Gap of a valence-bond solid of spins 3/2 and 2

An infinite chain repeats the sites A, B, C, D, of spins 3/2, 3/2, 2, 2. H = Σhᵢ has 2P(3) on AB, P(5/2) + P(7/2) on BC, 3P(3) + 3P(4) on CD and 3P(5/2) + P(7/2) on DA, where P(J) projects two neighbours on total spin J. Bound the bulk gap Δ.

All bounds are rounded outwards (lower ones down, upper ones up). The percentage width comes from the printed bounds, as does the percentage after “at least”, which is rounded down.

The ground state Ω has n = 1, 2, 2, 2 spin-½ singlets on AB, BC, CD, DA, which caps J at 2, 3/2, 2, 3/2, and is unique by the AKLT argument. With x = Sᵢ·Sᵢ₊₁:
AB: J = 0, 1, 2, 3 has x = −15/4, −11/4, −3/4, 9/4, so h = (4x + 15)(4x + 11)(4x + 3)/2880
BC: J = 1/2, 3/2, 5/2, 7/2 has x = −9/2, −3, −1/2, 3, so h = −(2x + 9)(x + 3)(x − 4)/90
CD: J = 0, 1, 2, 3, 4 has x = −6, −5, −3, 0, 4, so h = −(x + 6)(x + 5)(x + 3)(3x − 14)/420
DA: J = 1/2, 3/2, 5/2, 7/2 has x = −9/2, −3, −1/2, 3, so h = −(2x + 9)(x + 3)(25x − 82)/630

Upper bounds. The single mode ΣuᵢSᵢᶻΩ is orthogonal to Ω. Sᵢᶻ raises a bond's total spin J by at most 1, so the bond costs K|uᵢ − uᵢ₊₁|², with K the product of the top J's probability, the mean squared matrix element and the first penalty. Correlations are ⟨SᵢᶻSⱼᶻ⟩ = (Sᵢ+1)(Sⱼ+1)/3 times −n/(n+2) for each bond between.
bond | J: probability | squared element | K | −n/(n+2)
AB | 0: 1/6, 1: 5/12, 2: 5/12 | 2 → 3: 7/20 | 7/24 | −1/3
BC | 1/2: 1/2, 3/2: 1/2 | 3/2 → 5/2: 7/10 | 7/20 | −1/2
CD | 0: 1/5, 1: 9/20, 2: 7/20 | 2 → 3: 4/5 | 21/25 | −1/2
DA | 1/2: 1/2, 3/2: 1/2 | 3/2 → 5/2: 7/10 | 21/20 | −1/2
For uᵢ = (−1)ⁱ a cell has energy 1519/150 and squared norm 1619/69, so Δ ≤ 0.432. Multiplying uᵢ by 1, 3, 2, 0 on A, B, C, D changes these to 1337/75 and 3584/69, so Δ ≤ 0.344. Optimizing a plane wave that alters Ω's matrix-product tensors on 1, 2, 3 sites (19, 79, 303 parameters, 0.5 s) gives Δ ≤ 0.336, 0.293, 0.286 at a phase per cell of 0. On 2 sites, waves with Sᶻ = 0, 1, 2 give 0.293, 0.293, 0.790.

On three sites the penalized spins of the two bonds overlap by 6j symbols. The lowest sectors of h₁ + h₂ with several states in which both bonds can be penalized:
sites | total spin | bond spins | overlaps | least nonzero level
ABC | 1 | 3 × 5/2 | [[√2/10]] | 25E² − 75E + 49 = 0, E = (15 − √29)/10
ABC | 2 | 3 × 5/2,7/2 | [[3√21/35,√7/35]] | (E − 1)(25E² − 75E + 42) = 0, E = (15 − √57)/10
ABC | 3 | 3 × 5/2,7/2 | [[9√7/35,√70/35]] | (E − 1)(25E² − 75E + 24) = 0, E = (15 − √129)/10
BCD | 3/2 | 5/2,7/2 × 3 | [[3√21/35], [√7/35]] | (E − 1)(25E² − 100E + 63) = 0, E = (10 − √37)/5
BCD | 5/2 | 5/2,7/2 × 3,4 | [[13√14/70,3√30/70], [3√42/70,√10/70]] | 875E⁴ − 7000E³ + 17630E² − 14520E + 3024 = 0, E = 0.3130
BCD | 7/2 | 5/2,7/2 × 3,4 | [[2√105/35,4/7], [√70/14,√6/14]] | (E − 4)(35E² − 140E + 99) = 0, E = (70 − √1435)/35
CDA | 3/2 | 3 × 5/2,7/2 | [[3√21/35,√7/35]] | 175E³ − 1225E² + 2379E − 1323 = 0, E = 0.9870
CDA | 5/2 | 3,4 × 5/2,7/2 | [[13√14/70,3√42/70], [3√30/70,√10/70]] | 6125E⁴ − 61250E³ + 189390E² − 203400E + 63504 = 0, E = 0.5353
CDA | 7/2 | 3,4 × 5/2,7/2 | [[2√105/35,√70/14], [4/7,√6/14]] | 245E³ − 2450E² + 7059E − 5616 = 0, E = 1.322
DAB | 2 | 5/2,7/2 × 3 | [[3√21/35], [√7/35]] | 175E³ − 1050E² + 1761E − 882 = 0, E = 0.9797
DAB | 3 | 5/2,7/2 × 3 | [[9√7/35], [√70/35]] | 175E³ − 1050E² + 1419E − 504 = 0, E = 0.5801
DAB | 4 | 5/2,7/2 × 3 | [[√35/7], [√14/7]] | 7E² − 42E + 43 = 0, E = (21 − 2√35)/7
Over all sectors, listed or not, the nonzero levels are at least 0.3642 on ABC; 0.313 on BCD; 0.5353 on CDA; 0.5801 on DAB. As H² ≥ Σ(hᵢ + hᵢ₊₁)² − Σhᵢ², and h² is at most its largest weight times h, H² ≥ γH holds with γ, set by CD, equal to 0.313 + 0.5353 − 3, which is not positive.

Lower bounds. Let εₘ be the least nonzero level of m consecutive terms with open ends. Terms more than 1 apart commute, so their products are ≥ 0, and ‖h‖ ≤ 3. Squaring the block and adding its translates, as Knabe did, then gives Δ ≥ (mεₘ − 3)/(m − 1), which no length below makes positive. More flexibly, a semidefinite program makes Σᵢⱼhᵢhⱼ/(m − |i − j|) − γΣhᵢ/m + Y⊗1 − 1⊗Y ≥ 0 on the block, where Y acts on the excited states of m − 1 terms, within each total spin. Over all translates Y cancels and only distant products are missing, so H² ≥ γH and Δ ≥ γ.
m | largest matrix | εₘ ≥ | its total spin and sites | unknowns in Y | γ | seconds
2 | 4 | 0.3130 | 5/2, BCD | 7 | fails (≈ −0.98) | 0.07
3 | 13 | 0.2889 | 2, ABCD | 92 | 0.0981 | 0.3
4 | 52 | 0.3026 | 3, DABCD | 1225 | 0.258 | 2
5 | 216 | 0.3048 | 1, CDABCD | – | not run | 0.4

What mattered at m = 4. Each version of that inequality is limited by a worst block state (uncertified), whose products at distance 0, 1, … add up to about the best γ, in units of its energy. With Y = 0 it has 8, 41, 32, 19% of its energy on successive terms, whereas Y forces equal shares, on average over where the block starts.
version | % of its energy in the leading parts of h | products by distance | γ
Y = 0 | BC(5/2): 40, CD(3): 30, DA(5/2): 17, AB(3): 8, the rest: 5 | 2.057, −2.414, 0.272, 0.005 | none
no products beyond distance 1 | BC(5/2): 32, CD(3): 22, DA(5/2): 21, AB(3): 17, the rest: 8 | 2.061, −2.235 | none
full | BC(5/2): 52, CD(3): 17, AB(3): 16, DA(5/2): 12, the rest: 3 | 1.739, −1.673, 0.182, 0.010 | 0.258

So 0.258 ≤ Δ ≤ 0.286, a width of 9.8% of the upper bound. The bound from the best explicit u above is too high by at least 20%.